Lower bounds from spin-reflection positivity for a ring of 12 sites in the attractive Hubbard model

The 12 sites have one orbital each, and the 12 bonds are 1–2–…–12 and 1–12. The Hamiltonian is H = −t Σ hᵢⱼ + U Σ nᵢ↑nᵢ↓, where hᵢⱼ = Σσ (c†ᵢσ cⱼσ + h.c.) hops along a bond. Here t = 1 and U = −3, so energies are in units of t.

E(N) is the lowest energy of this finite lattice model with N electrons. We certify E(6) and its even neighbours.

Bounds are rounded outwards (lower ones down, upper ones up), unless marked ≈. Differences and percentages come from the printed numbers.

Every multiplet of 6 electrons has a state with three of each spin. Its amplitudes form a 220×220 matrix W, indexed by the up and down occupations a and b. H acts as L(W) = TW + WT + D∘W, where T is the one-body operator for three spinless fermions, ∘ multiplies entries and D(a, b) = −3a·b. So D is minus a Gram matrix.

Replacing a Hermitian W by |W| can't raise that term and changes no other, so some lowest state has W₀ ⪰ 0 (Lieb). If W ≻ 0 and L(W) ⪰ eW, then E(6) tr(W₀W) = tr(W₀L(W)) ≥ e tr(W₀W). This matrix form of Barta's bound needs only 220×220 factorizations for 48,400 amplitudes. The one-electron levels are ±2, ±1.732 (twice), ±1 (twice) and 0 (twice). W = 1 has L(W) = 2T − 9, so the lowest three give e ≈ 2×(−5.464) − 9 = −19.928. The best determinant found gives −13.27978 and a converged Lanczos vector −14.68497. Errors below are measured from the latter, as shares of the correlation energy between the two, 1.40519.

The matrix exp(−βT) is a number-projected BCS state, and multiplying its entries by exp(−gD), a Gutzwiller factor, keeps it positive. With tr W² = 1 and δ = 10⁻⁷ added to the diagonal, the largest e and the Rayleigh quotient bracket E(6) (a dash is below −100):

β | g = 0 | g = 0.05 | g = 0.1 | g = 0.2 | g = 0.3
0.3 | [−16.7, −13.1] | [−17.0, −12.7] | [−17.3, −12.4] | [−17.8, −11.7] | [−18.2, −11.1]
0.5 | [−17.5, −14.03] | [−15.9, −13.88] | [−16.2, −13.6] | [−16.8, −12.9] | [−17.4, −12.1]
0.7 | [−40, −14.20] | [−19.5, −14.27] | [−15.49, −14.19] | [−16.2, −13.68] | [−16.8, −12.9]
1.5 | [–, −13.79] | [−49, −14.21] | [−23.3, −14.48] | [−15.40, −14.55] | [−15.62, −14.08]
3 | [–, −13.4] | [−58, −13.85] | [−33, −14.19] | [−23.3, −14.48] | [−20.0, −14.26]
10 | [–, −13.1] | [−82, −13.5] | [−54, −13.93] | [−33, −14.26] | [−26, −14.13]

The best lower bound here, at β = 1.5 and g = 0.2, errs by 51%, and the best upper bound, at the same point, by 9.6%. Lanczos vectors grown from W = 1 needn't be positive, so δ is tuned for their lower bounds.

steps | least eigenvalue of W | δ | E(6) ≥ | error | E(6) ≤ | error
4 | −0.02 | 0.1 | −16.56 | 133% | −14.059 | 45%
8 | −0.003 | 0.03 | −15.69 | 72% | −14.620 | 4.6%
12 | −5×10⁻⁴ | 0.003 | −15.04 | 25% | −14.6808 | 0.30%
16 | 2×10⁻⁴ | 0.001 | −14.738 | 3.8% | −14.68484 | 0.0093%

After 48 Lanczos steps, W's eigenvalues begin 0.707, 0.290, 0.290, 0.198 and 0.198. With δ = 10⁻⁷ it proves −14.68498 ≤ E(6) ≤ −14.68497, in 0.1 s. Other sectors go the same way.

N | size of W | free electrons | E(N) ≥ | E(N) ≤ | E(N) − E(N − 2)
2 | 12 | −4.000 | −5.0009 | −5.0008 | –
4 | 66 | −7.464 | −9.9208 | −9.9207 | [−4.9200, −4.9198]
6 | 220 | −10.928 | −14.6850 | −14.6849 | [−4.7643, −4.7641]
8 | 495 | −12.928 | −19.0398 | −19.0397 | [−4.3549, −4.3547]
10 | 792 | −14.928 | −23.0539 | −23.0538 | [−4.0142, −4.0140]

So at N = 6 the next pair costs 0.4092 to 0.4096 more than the last, against 1.464 for free electrons.